Two electrons on a ring with a lattice of two wells

Two electrons (ħ = m = 1) move in the continuum on a ring of circumference 4, with −2 ≤ x ≤ 2, in the potential v(x) = −cos(πx). They have the softened Coulomb repulsion w(r) = 0.5/√(r² + 0.25) along the chord r = (4/π)|sin(πΔx/4)|. E is the lowest singlet without flux. What does a flux Φ of half a quantum do?

Bounds, including those on w and one-electron levels, are rounded outwards (lower ones down, upper ones up). Gaps come from the printed numbers.

The lowest one-electron levels are:
Φ | orbital | free wavenumber | energy to first order in v | certified at least
0 | 1 | 0 | 0 + 0 | −0.100
0 | 2, 3 | ±(1/2)π | 1.234 + 0 ± 0.500 | 0.709, 1.707
½ | 1, 2 | ±(1/4)π | 0.308 + 0 ± 0 | 0.178, 0.178
Dropping w gives E ≥ −2 × 0.100 = −0.200, and w ≥ w(4/π) ≥ 0.365 raises that to 0.165.

A preliminary trial state gives E ≤ 0.36. Bazley's inequality w ≥ P[P(w + c)⁻¹P]⁻¹P − c holds for any projection P and shift c > 0. If P keeps the orbital products with energy under the cutoff 0.36 + c, all others stay at or above 0.36, and a finite matrix gives the bound. For the orbitals (1,1) alone, ⟨w⟩ ≈ 0.572 would become 1/0.6467 − 1 ≈ 0.546 at c = 1. The cutoff 1.36 keeps (1,1) and (1,2), where 1/(w + 1) ≈ [[0.647, 0], [0, 0.581]]. From unrounded entries and orbital energies, H becomes [[0.347, 0], [0, 1.330]], which gives 0.347. The final trial state's main configurations in the first eight orbitals have these uncertified weights.
orbitals | energy | in that matrix's lowest state | in the final trial state
(1,1) | −2 × 0.100 = −0.200 | 1.0000 | 0.9898
(2,2) | 2 × 0.709 = 1.418 | left out | 0.0093
(3,3) | 2 × 1.707 = 3.414 | left out | 0.0008
all others | – | under 0.0005 | 0.0001

Rayleigh–Ritz gives upper bounds, and gaps are relative to w's effect, 0.554.
c | cutoff | states | lower | upper | gap
1 | 1.36 | 2 | 0.347 | 0.373 | 4.7%
3 | 3.36 | 5 | 0.3528 | 0.3570 | 0.76%
10 | 10.36 | 15 | 0.353489 | 0.353565 | 0.014%
30 | 30.36 | 38 | 0.3535219 | 0.3535255 | 0.00065%
So 0.3535219 ≤ E ≤ 0.3535255. The trial state has ⟨w⟩ ≈ 0.534 and largest natural occupations 1.9796, 0.0186, 0.0017, under 0.0001.

The same method encloses the other states.
state | bound without w | main orbitals and weight | lower | upper | minus E
lowest triplet at Φ = 0 | 0.609 | (1,2), over 99% | 1.0249391 | 1.0249398 | [0.6714136, 0.6714179]
lowest singlet at Φ = ½ | 0.356 | degenerate | 0.8228226 | 0.8228238 | [0.4692971, 0.4693019]
lowest triplet at Φ = ½ | 0.356 | degenerate | 0.7785910 | 0.7785919 | [0.4250655, 0.4250700]
The flux raises the ground state by between 0.4250655 and 0.4250700. The ground state is a singlet at Φ = 0 and a triplet at Φ = ½.

Other repulsions give:
w | ground state at Φ = 0 | at Φ = ½ | shift
0.05/√(r² + 0.25) | singlet [−0.14213, −0.14212] | triplet [0.39895, 0.39896] | [0.54107, 0.54109]
0.125/√(r² + 0.25) | singlet [−0.05737, −0.05736] | triplet [0.46238, 0.46239] | [0.51974, 0.51976]
0.25/√(r² + 0.25) | singlet [0.08193, 0.08194] | triplet [0.56795, 0.56796] | [0.48601, 0.48603]
0.75/√(r² + 0.25) | singlet [0.61642, 0.61643] | triplet [0.98858, 0.98859] | [0.37215, 0.37217]